The anatomy of a DQG certificate for singlet H₂AlCH, (10e, 11o)

The model geometry, chosen for the singlet, is planar C2v, with these bond lengths in Å: Al–C 1.85; C–H1 1.09; Al–H2, Al–H3 1.59. Angles: Al–C–H1 180°, H2–Al–C 115°. H is the Coulomb Hamiltonian of 10 electrons in the 11 natural orbitals of a ¹A₁ CASSCF/cc-pVDZ solution, with 6 inner orbitals (4 a₁, 1 b₁, 1 b₂) kept full. This finite model is defined by its integrals in double precision, and its lower bounds say nothing about the continuum.

Orbitals (C2v labels; main atomic weights):
1 (a₁): σ(Al–C, Al–H); H2/H3 1s 45%, Al 3s 42%
2 (a₁): σ(C–H1); H1 1s 41%, C 2p 28%, C 2s 27%
3 (b₂): σ(Al–H); H2/H3 1s 58%, Al 3p 40%
4 (b₁): π(Al–C); C 2p 80%, Al 3p 18%
5 (a₁): σ(Al–C); C 2s 38%, C 2p 28%, Al 3p 24%
6 (b₁): π*(Al–C); Al 3p 49%, C 2p 16%, non-valence 35%
7 (b₂): mixed; C 2p 68%, H2/H3 1s 15%
8 (a₁): σ*(Al–C, Al–H); Al 3s 52%, H2/H3 1s 36%
9 (a₁): σ*(C–H1); H1 1s 55%, C 2p 27%
10 (a₁): σ*(Al–C); Al 3p 57%, C 2s 12%, non-valence 18%
11 (b₂): σ*(Al–H); Al 3p 44%, H2/H3 1s 25%, non-valence 10%

The determinant Φ with occupations |22222000000⟩ lies at −281.3717 hartree. E is H's lowest singlet eigenvalue, in millihartree (mEh) from there, and −E will be called the correlation energy. Which spin and symmetry blocks of the D, Q and G conditions carry the lower bound, and which squares hold its slack?

Energy bounds are rounded outwards (lower ones down, upper ones up). The gaps and percentages that follow come from the printed numbers, except the channels' shares in Φ and Ψ, which are rounded to add up to 100%.

⟨H⟩ is linear in the one- and two-electron density matrices (the moments), so its minimum under conditions that every state obeys is a lower bound, here certified in interval arithmetic. The minimizing moments are called the optimum. With annihilators a, occupations n = a†a and their total N, ⟨B†B⟩ ≥ 0 for any linear combination B of monomials aa (D), a†a† (Q) or a†a (G). The moments are spin-invariant, and obey the sum rules ⟨X(N − 10)⟩ = ⟨XS_z⟩ = 0 for X = 1 or a†a. So the 10 electrons form 15 singlet and 30 triplet pairs, and the 12 holes 21 and 45. The singlet operators are P(p,q) = (a_p↑a_q↓ + a_q↑a_p↓)/√2, P(p,p) = a_p↑a_p↓ and C(p,q) = (a†_p↑a_q↑ + a†_p↓a_q↓)/√2, and the triplets are represented by R(p,q) = a_p↑a_q↑ and M(p,q) = a†_p↑a_q↓. Each condition thus splits into a singlet and a triplet channel, which are matrices with a row for each operator.

Full CI (15,800 ¹A₁ functions) gives a state Ψ with the leading weights |22222000000⟩ 0.924, |22202200000⟩ 0.010, |22220020000⟩ 0.0085, |20222000200⟩ 0.0056, |22211100010⟩ 0.0051, |22022002000⟩ 0.0042 and occupations 1.981, 1.979, 1.970, 1.958, 1.955, 0.037, 0.037, 0.034, 0.021, 0.016, 0.013. Ψ proves E ≤ −107.7 and is numerically exact, so a lower bound's gap to that is its own slack. DQG gives E ≥ −129.2 in 1.6 s, a gap of 21.5 mEh, or 20% of the correlation energy.

The multipliers found write H − L = Σ w B†B, with L the bound and w ≥ 0 in mEh, up to the sum rules and the spin average. So in Φ the squares add up to −L = 129.2 mEh. These are the largest, with the leading terms of each normalized B (all such details are uncertified).
block | terms of B that annihilate Φ | its other terms | w | ⟨B†B⟩ in Φ | product
G singlet A₁ | 0.37 C(4,6) + 0.34 C(5,10) + 0.29 C(9,9) + … | −0.27 C(3,3) + 0.27 C(2,2) − 0.23 C(1,1) + 0.13 C(4,4) + 0.10 C(6,4) + … | 1592 | 0.022 | 35.0
Q singlet A₁ | 0.79 P†(5,5) + 0.36 P†(2,5) − 0.30 P†(1,5) + … | 0.13 P†(7,7) − 0.06 P†(7,11) + 0.04 P†(6,6) + 0.04 P†(10,10) − 0.04 P†(8,10) + … | 450 | 0.027 | 12.2
G singlet A₁ | 0.69 C(2,9) + 0.38 C(9,9) − 0.18 C(5,9) + … | 0.36 C(2,2) − 0.15 C(5,5) − 0.10 C(3,3) − 0.09 C(1,1) + 0.07 C(9,2) + … | 1009 | 0.010 | 10.1
G triplet A₁ | 0.67 M(3,11) + 0.51 M(1,8) + 0.28 M(1,10) + … | −0.06 M(8,1) − 0.06 M(7,3) − 0.05 M(11,3) − 0.03 M(8,5) − 0.03 M(10,1) + … | 539 | 0.012 | 6.47
That is 49% of the sum.

In Ψ they add up to the gap, and the bound would be exact if every B annihilated Ψ. These are the largest there.
block | terms of B that annihilate Φ | its other terms | w | ⟨B†B⟩ in Ψ | product
G singlet A₁ | 0.37 C(4,6) + 0.34 C(5,10) + 0.29 C(9,9) + … | −0.27 C(3,3) + 0.27 C(2,2) − 0.23 C(1,1) + 0.13 C(4,4) + 0.10 C(6,4) + … | 1592 | 0.00083 | 1.32
G triplet A₁ | 0.63 M(5,5) + 0.39 M(2,5) − 0.27 M(2,9) + … | 0.02 M(9,2) − 0.01 M(6,4) + … | 427 | 0.0029 | 1.24
G singlet B₁ | 0.51 C(4,10) + 0.50 C(5,6) + 0.36 C(2,6) + … | 0.04 C(6,2) − 0.03 C(9,4) − 0.03 C(8,4) + 0.03 C(10,4) + 0.02 C(6,5) + … | 399 | 0.0029 | 1.16
G singlet B₁ | 0.43 C(2,4) − 0.42 C(4,10) + 0.39 C(5,4) + … | 0.03 C(6,1) + 0.01 C(8,4) + … | 236 | 0.0046 | 1.09
That is 22% of the sum.

Each channel's share of those two sums, over all its squares before rounding, and the bound without it:
channel | rows | in Φ | in Ψ | E ≥ without it | factor on the gap
D singlet | 66 | 12% | 9% | −136.8 | ×1.35
D triplet | 55 | < 1% | 9% | −135.1 | ×1.27
Q singlet | 66 | 18% | 10% | −137.1 | ×1.37
Q triplet | 55 | < 1% | 1% | −129.2 | ×1.00
G singlet | 121 | 51% | 51% | −1482 | ×63.9
G triplet | 121 | 19% | 20% | −144.3 | ×1.70

Without the G singlet, the optimum violates G, for example on orbitals 2 [σ(C–H1)], 3 [σ(Al–H)], 7 [mixed] and 11 [σ*(Al–H)]. Take B₁ = n₂↑, B₂ = n₃↓ and B₃ = a†₇↑a₁₁↑.
rounded mean of | Ψ | optimum
B₁†B₁ = n₂↑ | 0.990 | 0.526
B₂†B₂ = n₃↓ | 0.985 | 0.523
B₃†B₃ = (1−n₇↑)n₁₁↑ = n₁₁↑ − n₇↑n₁₁↑ | 0.006 | 0.139
B₁†B₂ = n₂↑n₃↓ | 0.975 | 0.487
B₁†B₃ = n₂↑a†₇↑a₁₁↑ | 0.000 | 0.222
B₂†B₃ = n₃↓a†₇↑a₁₁↑ | −0.003 | −0.151
For B = B₁ − B₂ − B₃, the last column gives ⟨B†B⟩ = 0.526 + 0.523 + 0.139 − 2×0.487 − 2×0.222 − 2×0.151 = −0.532, against 0.025 in Ψ.

Without the G triplet, the optimum violates G, for example on orbitals 4 [π(Al–C)] and 6 [π*(Al–C)]. Take B₁ = a†₆↑a₄↓ and B₂ = a†₄↑a₆↓.
rounded mean of | Ψ | optimum
B₁†B₁ = n₄↓(1−n₆↑) = n₄↓ − n₄↓n₆↑ | 0.973 | 0.948
B₂†B₂ = (1−n₄↑)n₆↓ = n₆↓ − n₄↑n₆↓ | 0.012 | 0.012
B₁†B₂ = a†₄↓a₆↑a†₄↑a₆↓ = −a†₄↑a†₄↓a₆↓a₆↑ | 0.103 | 0.138
In the last column the cross term's size exceeds the Cauchy–Schwarz limit √(0.948×0.012) = 0.107. For B = B₁ − 5B₂, ⟨B†B⟩ = 0.948 + 25×0.012 − 10×0.138 = −0.132, against 0.243 in Ψ.

Without the Q singlet, the optimum violates Q, for example on orbitals 4 [π(Al–C)], 5 [σ(Al–C)] and 7 [mixed]. Take B₁ = a†₇↑a†₇↓, B₂ = a†₅↑a†₅↓ and B₃ = a†₄↑a†₄↓.
rounded mean of | Ψ | optimum
B₁†B₁ = (1−n₇↑)(1−n₇↓) = 1 − n₇↑ − n₇↓ + n₇↑n₇↓ | 0.976 | 0.949
B₂†B₂ = (1−n₅↑)(1−n₅↓) = 1 − n₅↑ − n₅↓ + n₅↑n₅↓ | 0.014 | 0.016
B₃†B₃ = (1−n₄↑)(1−n₄↓) = 1 − n₄↑ − n₄↓ + n₄↑n₄↓ | 0.014 | 0.007
B₁†B₂ = a₇↓a₇↑a†₅↑a†₅↓ = a†₅↑a†₅↓a₇↓a₇↑ | −0.092 | −0.125
B₁†B₃ = a₇↓a₇↑a†₄↑a†₄↓ = a†₄↑a†₄↓a₇↓a₇↑ | −0.038 | −0.115
B₂†B₃ = a₅↓a₅↑a†₄↑a†₄↓ = a†₄↑a†₄↓a₅↓a₅↑ | 0.007 | −0.013
For B = B₁ + 3B₂ + 3B₃, the last column gives ⟨B†B⟩ = 0.949 + 9×0.016 + 9×0.007 − 6×0.125 − 6×0.115 − 18×0.013 = −0.518, against 0.574 in Ψ.

Without the D singlet, the optimum violates D, for example on orbitals 5 [σ(Al–C)], 7 [mixed] and 9 [σ*(C–H1)]. Take B₁ = a₅↓a₅↑, B₂ = a₇↓a₇↑ and B₃ = a₉↓a₉↑.
rounded mean of | Ψ | optimum
B₁†B₁ = n₅↑n₅↓ | 0.969 | 0.969
B₂†B₂ = n₇↑n₇↓ | 0.013 | 0.017
B₃†B₃ = n₉↑n₉↓ | 0.007 | 0.009
B₁†B₂ = a†₅↑a†₅↓a₇↓a₇↑ | −0.092 | −0.107
B₁†B₃ = a†₅↑a†₅↓a₉↓a₉↑ | −0.010 | −0.028
B₂†B₃ = a†₇↑a†₇↓a₉↓a₉↑ | 0.002 | −0.012
For B = B₁ + 5B₂ + 5B₃, the last column gives ⟨B†B⟩ = 0.969 + 25×0.017 + 25×0.009 − 10×0.107 − 10×0.028 − 50×0.012 = −0.331, against 0.549 in Ψ.

Without the D triplet, the optimum violates D, for example on orbitals 4 [π(Al–C)] and 6 [π*(Al–C)]. For B = a₆↑a₄↑, B†B = n₄↑n₆↑ has the mean 0.002 in Ψ, but −0.006 in that optimum.

Dropping a single symmetry block of G gives these lower bounds, and factors on the gap.
symmetry | rows | singlet | triplet
A₁ | 49 | −1461 (×62.9) | −142.8 (×1.63)
A₂ | 12 | −129.2 (×1.00) | −129.2 (×1.00)
B₁ | 24 | −135.1 (×1.27) | −129.4 (×1.01)
B₂ | 36 | −138.9 (×1.45) | −130.9 (×1.08)